A ring of 16 squares around 1/2 of a flux quantum

· A B C · ·
D E F G H ·
· I ○ J K L
M N O P · ·

A flux f = 1/2 threads the hole ○, and the lettered unit squares are field-free, with Neumann walls. Bound the lowest eigenvalue λ₁ of the continuum magnetic Laplacian.

Bounds, including those on the difference between two levels, are rounded outwards (lower ones down, upper ones up). Gaps and that difference come from the printed bounds.

For an upper bound, let ψ have constant modulus, and let its phase change only across the strips from the hole to the outside: I and O of length 1; BF of length 2; JKL of length 3. They add like resistors, to Σ1/length = 17/6, so λ₁ ≤ π²/(16×17/6) ≤ 0.218.

From below, split ψ into its means on the squares and a remainder, which costs at least π². That gives 1/λ₁ ≤ 1/a + 1/π², where a is the lowest level of the squares' graph Laplacian, with the phase π on NO. Less 0.06, that matrix has these Gaussian pivots:

square | neighbours | diagonal | pivot
A | B E | 1.94 | 1.940
B | A C F | 2.94 | 2.425
C | B G | 1.94 | 1.528
D | E | 0.94 | 0.940
E | A D F I | 3.94 | 2.222
F | B E G | 2.94 | 1.690
G | C F H J | 3.94 | 2.199
H | G K | 1.94 | 1.485
I | E N | 1.94 | 1.136
J | G K P | 2.94 | 2.262
K | H J L | 2.94 | 1.440
L | K | 0.94 | 0.245
M | N | 0.94 | 0.940
N | I M O | 2.94 | 0.722
O | N P | 1.94 | 0.554
P | J O | 1.94 | 0.0026

All 16 are positive, so a > 0.06 and λ₁ ≥ 0.0596. On Crouzeix–Raviart triangles of diameter h:

h | edges | Liu's bound | linear Ritz | gap/Ritz | time
1 | 109 | 0.0684 | 0.0920 | 26% | 9 ms
1/2 | 410 | 0.0741 | 0.0836 | 11% | 20 ms
1/4 | 1588 | 0.0766 | 0.0805 | 4.8% | 40 ms
1/8 | 6248 | 0.0777 | 0.0793 | 2.0% | 0.1 s

Given Liu's bound on a higher level, Lehmann–Goerisch with quartic elements encloses two.

f | graph bound | given | λ₁ | λ₂ | strips' bound
1/16 | 0.00134 | λ₃ ≥ 0.42 | 0.001756 to 0.001758 | 0.3201 to 0.3202 | 3π²/8704 ≤ 0.00341
1/8 | 0.00538 | λ₃ ≥ 0.437 | 0.006985 to 0.006987 | 0.2974 to 0.2975 | 3π²/2176 ≤ 0.0137
1/4 | 0.0209 | λ₃ ≥ 0.475 | 0.02718 to 0.02719 | 0.2405 to 0.2406 | 3π²/544 ≤ 0.0545
3/8 | 0.0437 | λ₃ ≥ 0.501 | 0.05709 to 0.05711 | 0.1854 to 0.1855 | 27π²/2176 ≤ 0.123
7/16 | 0.0546 | λ₃ ≥ 0.508 | 0.07166 to 0.07167 | 0.1642 to 0.1643 | 147π²/8704 ≤ 0.167
1/2 | 0.0596 | λ₃ ≥ 0.51 | 0.07847 to 0.07849 | 0.1552 to 0.1553 | 3π²/136 ≤ 0.218

At f = 1/2 they avoid crossing by 0.0767 to 0.0769, and the lower quartic state has these probabilities, in percent and uncertified:

   ·  8.7  9.3  9.8    ·    ·
 7.2  6.8  8.1  8.8  9.3    ·
   ·  2.8    ○  6.2  8.5 10.0
 0.8  0.5  0.4  2.8    ·    ·